Moment hierarchy for the spin-1/2 Heisenberg model on a modulated checkerboard lattice, J = (−1, 0.3, 0.5, 0.3)

Spins 1/2 sit on an infinite checkerboard lattice with a periodic pattern of couplings. Its 2D cell has four sites (A, B1, B2, C), and B1(1,0) is B1 shifted by (1,0) cells. Each cell's twelve bonds form four symmetry classes:
class 1, J₁ = −1: A–B1, A–B1(1,0), A–B2, A–B2(−1,0) (making one-dimensional strands)
class 2, J₂ = 0.3: B1–C(0,−1), B1–C(−1,−1), B2–C, B2–C(1,0) (making one-dimensional strands)
class 3, J₃ = 0.5: A–C, A–C(0,−1) (making chains)
class 4, J₄ = 0.3: B1–B1(1,0), B2–B2(1,0) (making chains)
H = Σ J Sᵢ·Sⱼ counts each bond once, with ħ = 1. Bound the ground-state energy per site, e.

Bounds and proved ranges are rounded outwards (lower ends down, upper ends up), and a tiny safety margin can shift even round values. Gaps and percentages come from the printed numbers.

Let c₁, c₂, c₃, c₄ be the means of ⟨S·S⟩ over each class. Then e = −c₁ + 0.3 c₂ + 0.25 c₃ + 0.15 c₄. Squares give a first bound. Their four-spin terms cancel by S×S = iS, and an unbonded pair is given its extreme S·S.
Let S be A's spin, and L₁ the sum over B1, B1(1,0), B2, B2(−1,0) and L₃ the sum over C, C(0,−1). For U = 1.6 S − 0.5 L₁ + iS×(L₁ − 0.1 L₃) and V = −0.8 + S·(L₁ − 0.1 L₃),
  0 ≤ U†·U + V² = 2.56 − 8.4 S·L₁ + 0.47 S·L₃ + L₁² − 0.15 L₁·L₃ + 0.0075 L₃².
On average S·L₁ = 4c₁, S·L₃ = 2c₃, L₁² ≤ 5 + 4c₄, L₁·L₃ ≥ −3 + 4c₂ and L₃² ≤ 2, so −33.6 c₁ − 0.6 c₂ + 0.94 c₃ + 4c₄ ≥ −8.025.
Let S be C's spin, and L₂ the sum over B1(0,1), B1(1,1), B2, B2(−1,0) and L₃ the sum over A, A(0,1). For U = −2.9 S − 0.3 L₂ − 0.5 L₃ + iS×(0.7 L₂ + L₃) and V = 1.5 + S·(0.7 L₂ + L₃),
  0 ≤ U†·U + V² = 8.5575 + 6.99 S·L₂ + 9.7 S·L₃ + 0.4575 L₂² + 1.35 L₂·L₃ + L₃².
On average S·L₂ = 4c₂, S·L₃ = 2c₃, L₂² ≤ 5 + 4c₄, L₂·L₃ ≤ 1 + 4c₁ and L₃² ≤ 2, so 5.4 c₁ + 27.96 c₂ + 19.4 c₃ + 1.83 c₄ ≥ −14.195.
Multiplying by 0.0316 and 0.01141 and adding gives e ≥ −0.41556 + R, with the remainder R = 0.00015 c₁ − 0.00007 c₂ − 0.00106 c₃ + 0.00272 c₄ (rounded away from zero). Since c₁ ≥ −3/4, c₂ ≤ 1/4, c₃ ≤ 1/4 and c₄ ≥ −3/4, R ≥ −0.00244. So e ≥ −0.4180.

Any state bounds e from above. These repeat a unit along the given cell vectors, perhaps with commuting or disjoint gates on top, so that interval arithmetic can evaluate them on the infinite lattice.
optimized unit | repeated by | e ≤
four unentangled spins | (1,0) (0,1) | −0.35 + 10⁻⁶
four spins with 12 commuting gates exp(−iθSᶻSᶻ), one a bond, in local axes | (1,0) (0,1) | −0.3775
one 16-site cluster | (2,1) (2,−1) | −0.3710
one 16-site cluster joined by four 4-site gates | (2,0) (1,−2) | −0.3803

The matrix ⟨P†Q⟩ over any list of operators is positive semidefinite in every state. A ground state averaged over symmetries keeps its energy, so entries can be equated under translations and 4 point operations, and many vanish or coincide by spin symmetries and time reversal. Optimizing over the remaining entries, or moments, is a semidefinite program, whose dual certificate is verified in interval arithmetic. Lists are centred on A, B1 and C, with 1 included, and reach is the sum of an operator's sites' distances from the centre, in bonds. For example, with A, B1, C as sites 0 to 2, the matrix's real part, summed over components, includes
P \ Q | S₀ | S₁ | S₂ | iS₀×S₁ | iS₀×S₂
S₀ | 3/4 | c₁ | c₃ | −c₁ | −c₃
S₁ | c₁ | 3/4 | ⟨S₁·S₂⟩ | c₁ | 0
S₂ | c₃ | ⟨S₁·S₂⟩ | 3/4 | 0 | c₃
iS₀×S₁ | −c₁ | c₁ | 0 | 3/8 − (1/2)c₁ | (1/2)⟨S₁·S₂⟩
iS₀×S₂ | −c₃ | 0 | c₃ | (1/2)⟨S₁·S₂⟩ | 3/8 − (1/2)c₃

rung | operators added (how many at each centre) | moments | e ≥ | relative gap to −0.3803 | uncertified c₁, c₂, c₃, c₄ | seconds
1 | Sᵢ to reach 1 (7+7+7) | 18 | −1.0501 | 176% | 0.750, −0.750, −0.750, 0.750 | <0.1
2 | Sᵢ to reach 2 (23+23+23) | 59 | −1.0501 | 176% | 0.750, −0.750, −0.750, 0.750 | <0.1
3 | Sᵢ·Sⱼ on bonds to reach 3 (30+30+30) | 223 | −0.4162 | 9.4% | 0.249, −0.348, −0.402, 0.249 | <0.1
4 | Sᵢ×Sⱼ on bonds to reach 3 (30+30+30) | 541 | −0.3936 | 3.5% | 0.244, −0.329, −0.345, 0.236 | 0.3
5 | rank-2 SᵢSⱼ on bonds to reach 3 (30+30+30) | 541 | −0.3936 | 3.5% | 0.244, −0.329, −0.345, 0.236 | 0.3
6 | products of spins two steps apart to reach 2 (75+75+75) | 1248 | −0.3863 | 1.6% | 0.243, −0.319, −0.333, 0.235 | 1
7 | three-spin products to reach 2 (60+60+60) | 1248 | −0.3848 | 1.2% | 0.243, −0.316, −0.332, 0.238 | 2
8 | Sᵢ to reach 4 (79+79+79); Sᵢ·Sⱼ on bonds to reach 4 (52+52+52); three-spin products to reach 3 (140+140+140) | 4330 | −0.3835 | 0.84% | 0.242, −0.315, −0.329, 0.238 | 42
Rank 2 is the symmetric traceless part of the tensor product, and pairs two steps apart get all three products. Three-spin products live on connected triples, as Sᵢ(Sⱼ·Sₖ) and Sᵢ·(Sⱼ×Sₖ). The levels of a six-arm star require 4c₂ + 2c₃ ≥ −2, but rungs 1, 2 and 3 have −4.500, −4.500 and −2.196. Rung 4 has −2.006, which still falls just short.

Starting from rung 7's −0.3848, each group of operators is either dropped or extended by one shell, and the extensions' gains were used to choose rung 8:
operators | e ≥ if dropped | next reach (how many) | moments | e ≥ if extended
Sᵢ | −0.3856 | 3 (47+47+47) | 1831 | −0.3844
Sᵢ·Sⱼ on bonds | −0.3850 | 4 (52+52+52) | 1600 | −0.3847
Sᵢ×Sⱼ on bonds | −0.3855 | 4 (52+52+52) | 1948 | −0.3847
rank-2 SᵢSⱼ on bonds | −0.3848 | 4 (52+52+52) | 2300 | −0.3848
products of spins two steps apart | −0.3862 | not run | – | –
three-spin products | −0.3863 | 3 (140+140+140) | 1630 | −0.3840
Of the extensions that were run, that of three-spin products gains most, 0.0008 or 18% of that rung's gap. Adding Sᵢ·Sⱼ on bonds gained 0.6339 at first, but only 0.0002 of that is lost by dropping them now.

Rung 8 raises the −0.4180 worked out above to −0.3835, with a separate certificate that isn't printed. So −0.3835 ≤ e ≤ −0.3803, which is 0.0303 to 0.0335 below the unentangled state's −0.35. Diagonalizing 20 sites with periods (3,1) (2,−1) gives an uncertified −0.3836, which the lower bound rules out for the infinite lattice. Minimizing and maximizing a mean under rung 7 and e ≤ −0.3803 bounds it too.
symmetry-averaged mean | rung 8, uncertified | best trial state | proved range
c₁ | 0.242 | 0.241 | ≥ 0.232
c₂ | −0.315 | −0.314 | −0.339 to −0.285
c₃ | −0.329 | −0.325 | not run
c₄ | 0.238 | 0.239 | ≥ 0.199
S·S on A–A(1,0) (2 steps) | 0.231 | not run | ≥ 0.189
S·S on A–C(1,0) (2 steps) | −0.222 | not run | −0.269 to −0.158
S·S on A–A(2,0) (3 steps) | 0.225 | not run | ≥ 0.039
S·S on A–B1(−1,1) (3 steps) | 0.230 | not run | not run
S·S on A–A(2,1) (4 steps) | 0.226 | not run | not run

At other values of J₂, rung 7 and a state with commuting gates, its repeating unit and angles chosen afresh for each row, give these bounds, beside the rung's uncertified means:
J₂ | e ≥ | e ≤ | relative gap | c₁ | c₂ | c₃ | c₄ | S·S on A–A(1,0)
−0.3 | −0.2421 | −0.2280 | 6.2% | 0.12 | 0.05 | −0.30 | −0.19 | 0.06
−0.1 | −0.2695 | −0.2630 | 2.5% | 0.24 | −0.24 | −0.37 | 0.24 | 0.21
0.1 | −0.3236 | −0.3170 | 2.1% | 0.24 | −0.29 | −0.35 | 0.24 | 0.22
0.5 | −0.4494 | −0.4409 | 1.9% | 0.24 | −0.33 | −0.31 | 0.23 | 0.24
0.7 | −0.5159 | −0.5059 | 2.0% | 0.24 | −0.34 | −0.30 | 0.23 | 0.24
1.1 | −0.6524 | −0.6385 | 2.2% | 0.24 | −0.35 | −0.28 | 0.23 | 0.24